A one-dimensional cluster ABC with contact forces

The real line holds one particle A of mass 1, one particle B of mass 5 and one particle C of mass 3. H = Σpᵢ²/2mᵢ + Σgᵢⱼδ(xᵢ − xⱼ) over three pairs (ħ = 1), where g(AB) = −3, g(AC) = 2 and g(BC) = −2. Is ABC stable, and where is the bottom E of its spectrum?

Decimal bounds, including those on the margin of stability, are rounded outwards (lower ones down, upper ones up). Percentages come from the printed bounds.

A pair of reduced mass μ has the cusp exp(−κ|x|), with κ = −μg: κ(AB) = 3 × 5/6 = 5/2, κ(AC) = −2 × 3/4 = −3/2 and κ(BC) = 2 × 15/8 = 15/4. So AB is bound at −½ × 5/2 × 3 = −15/4 and BC is bound at −½ × 15/4 × 2 = −15/4.

Hall–Post: the internal kinetic energy is the sum of the pairs' relative ones with weights (mᵢ + mⱼ)/9, and each weight divides that pair's energy. Dropping the AC repulsion leaves E ≥ −(15/4)/(2/3) − (15/4)/(8/9) = −315/32 ≥ −9.8438.

Barta: E is at least the least Hψ/ψ of any positive ψ. The product ψ of the three cusps cancels every δ, and decays in each gap at the rate a = Σκ of the pairs spanning it. With vᵢ = −∂ᵢ ln ψ/mᵢ, the three orderings up to reflection have
ordering | a | v | Hψ/ψ = −Σ½mv² | probability
ABC | 1, 9/4 | −1, −1/4, 3/4 | −1/2 − 5/32 − 27/32 = −3/2 | 25/38
ACB | 1, 25/4 | −1, −7/4, 5/4 | −1/2 − 147/32 − 125/32 = −9 | 9/38
BAC | 25/4, 9/4 | −5/4, 4, 3/4 | −125/32 − 8 − 27/32 = −51/4 | 2/19
The least value, in BAC, proves E ≥ −51/4 = −12.7500. The probabilities go as 1/Πa, and averaging gives E ≤ −339/76 ≤ −4.4605.

The v need not be a gradient. Squaring ∂ᵢ + mᵢvᵢ proves E ≥ −max Σ½mv² whenever the separation speeds of two neighbours, before and after their exchange, add up to at least −2g: 6 for AB, −4 for AC and 4 for BC. The optimum rounds to this, with v reversed and negated in mirror images.
ordering | v | Σ½mv²
ABC | −2.54, −0.26, 1.27 | 5.81415
ACB | −0.39, −1.5, 0.97 | 5.8033
BAC | −0.69, 3.03, 0.14 | 5.8101
In ABC, for instance, AB has 2.28 + 3.72 = 6 with BAC and BC has 1.53 + 2.47 = 4 with ACB. Hence E ≥ −5.81415.

For an upper bound, let the rate in a gap depend freely on the two groups that it separates: a = 1.7 for A–BC, 5.6 for B–AC and 2.9 for C–AB.
ordering | probability | v | Σ½mv² | contacts Σga
ABC | 0.5490 | −1.7, −0.24, 29/30 | 2.991 | −5.1 − 5.8 = −10.9
ACB | 0.2843 | −1.7, −1.3, 1.12 | 7.116 | 3.4 − 11.2 = −7.8
BAC | 0.1667 | −1.12, 2.7, 29/30 | 8.183 | −16.8 + 5.8 = −11
The unrounded entries give E ≤ −5.0064, and sums of 3, 8 and 24 such functions give −5.0995, −5.2037 and −5.2183 (0.74 s).

Against E ≤ −5.2183, relative gaps are 89% for Hall–Post, 144% for Barta and 11% for the unrounded v, whose bound is −5.8096 (8 ms). Dropping the AC repulsion lowers that to −7.621. Uncertified, the optimum's multipliers (and the trial state) give probability 0.397 (0.507) to ABC, 0.311 (0.305) to ACB and 0.292 (0.188) to BAC, while ⟨δ⟩ is 2.01 (1.90) for AB, 0.24 (0.80) for AC and 3.03 (3.17) for BC.

Thresholds are −15/4 for A + BC, −15/4 for C + AB and 0 for B + AC. So ABC is stable, by at least 1.4683 and at most 2.0596, against A + BC.